Replacing the long-range repulsion in tetravinylethylene by a short-range lower bound

The molecule is C₁₀H₁₂, with the SMILES C=CC(C=C)=C(C=C)C=C. Its 10 carbons, numbered in that order, have one π orbital each, and the nine bonds are 1–2–3–4–5, 6–7–8, 9–10, 3–6 and 6–9. The Hamiltonian is H = −Σ tᵢⱼhᵢⱼ + U Σ nᵢ↑nᵢ↓ + Σ Vᵢⱼ(nᵢ − 1)(nⱼ − 1), where hᵢⱼ = Σσ (c†ᵢσ cⱼσ + h.c.) hops along a bond. The hopping tᵢⱼ is 2.2 eV on 2–3, 3–4, 6–7 and 6–9, and 2.6 eV on the other bonds, with U = 11.26 eV. The geometry is idealized as flat, with bonds of 1.4 Å and 120° angles; 1–2–3–6, 6–3–4–5, 2–3–6–7, 3–6–7–8 and 3–6–9–10 are trans. The last sum has each pair of atoms once. At r Å apart, Vᵢⱼ is Ohno's form U/√(1 + (Ur/14.4)²) rounded to 0.01 eV, which at the shortest distances gives 7.59 eV at 1.40 Å, 5.25 eV at 2.425 Å and 4.68 eV at 2.80 Å.

E₀ is the lowest energy of this finite Pariser–Parr–Pople model with 10 π electrons. How much of the repulsion can a short-range model keep, while staying below it as an operator?

Bounds are rounded outwards (lower ones down, upper ones up), and the uniform repulsion W is rounded down. Errors come from the printed numbers.

Up to one-body terms the repulsion is ½Σᵢⱼ Vᵢⱼnᵢnⱼ, with Vᵢᵢ = U. Its rows for inequivalent atoms are:
atom 1: 11.26, 7.59, 5.25, 4.68, 5.25, 3.67, 2.87, 2.31, 3.28, 2.51
atom 2: 7.59, 11.26, 7.59, 5.25, 4.68, 5.25, 3.67, 2.87, 4.68, 3.28
atom 3: 5.25, 7.59, 11.26, 7.59, 5.25, 7.59, 5.25, 3.67, 5.25, 3.67

Put xᵢ = nᵢ − 1, so that Σxᵢ = 0; all eigenvalues below are on such neutral vectors. If V − W is positive semidefinite on them, dropping ½x·(V − W)x can only lower the energy. This is Onsager's argument, and it leaves the repulsion W and a one-body potential. The simpler model's ground state, tried in the full H, also gives an upper bound. A uniform on-site W can be as large as V's least eigenvalue, 1.752 eV, whose charge pattern is (0.09, −0.29, 0.56, −0.29, 0.09, −0.56, 0.29, −0.09, 0.29, −0.09). With W = 1.75 eV, the dropped term's mean in H's numerical ground state is spread over V's eigenvectors as follows.

eigenvalue v | ⟨x²⟩ along it | ½(v − 1.75)⟨x²⟩
1.752 | 0.6723 | 0.001
2.532 | 0.5157 | 0.202
2.872 | 0.6851 | 0.384
3.270 | 0.6603 | 0.502
4.422 | 0.5474 | 0.731
7.938 | 0.0545 | 0.169
8.118 | 0.2858 | 0.910
9.960 | 0.0546 | 0.224
17.346 | 0.0719 | 0.561

A small semidefinite program then chooses, for each of three ranges, a W that is positive semidefinite on neutral vectors and makes that mean nearly least, and V − W ⪰ 0 is checked exactly after rounding. The table has one entry of each symmetry class where some W isn't 0.

atom or pair | V | W on-site | W up to one bond | W up to two bonds
1 | 11.26 | 3.83 | 5.81 | 5.80
2 | 11.26 | 1.82 | 5.00 | 5.46
3 | 11.26 | 1.45 | 4.16 | 7.04
1–2 | 7.59 | 0 | 2.50 | 2.50
2–3 | 7.59 | 0 | 1.32 | 3.06
3–6 | 7.59 | 0 | 1.35 | 3.39
1–3 | 5.25 | 0 | 0 | 1.35
2–4 | 5.25 | 0 | 0 | 0.47
2–6 | 5.25 | 0 | 0 | 0.86

Each interacting model's energy is certified by Barta's inequality in Lieb's cone of spin-reflection-positive states, in about 0.5 s. The best determinant found, which breaks spin symmetry with |n↑ − n↓| up to 0.29, gives −19.578 eV, which is 1.634 eV above the last row's upper bound. Errors are measured from that bound, as shares of this correlation energy.

W | largest eigenvalue of V − W | dropped term's mean in H's state | Σ⟨nᵢ↑nᵢ↓⟩ in the simpler model | E₀ ≥ | E₀ ≤ | lower bound's error
none (Hartree) | 17.35 | 6.787 | 2.50 | −29.641 | −19.316 | 516%
uniform on-site | 15.60 | 3.684 | 2.17 | −25.551 | −20.356 | 266%
on-site | 14.49 | 2.370 | 2.00 | −23.989 | −20.676 | 170%
up to one bond | 9.23 | 1.374 | 1.94 | −22.731 | −21.039 | 93%
up to two bonds | 8.13 | 0.868 | 1.87 | −22.141 | −21.142 | 57%
all of V | 0.00 | 0.000 | 1.77 | −21.213 | −21.212 | –

Cutting V off in the fluctuations x, while keeping the one-body potential, isn't safe. Taking U alone or U and the bonds' Vᵢⱼ as W leaves least eigenvalues of −9.51 and −10.96 eV in V − W, and gives energies of about −12.195 and −24.840 eV, the first of which is above E₀.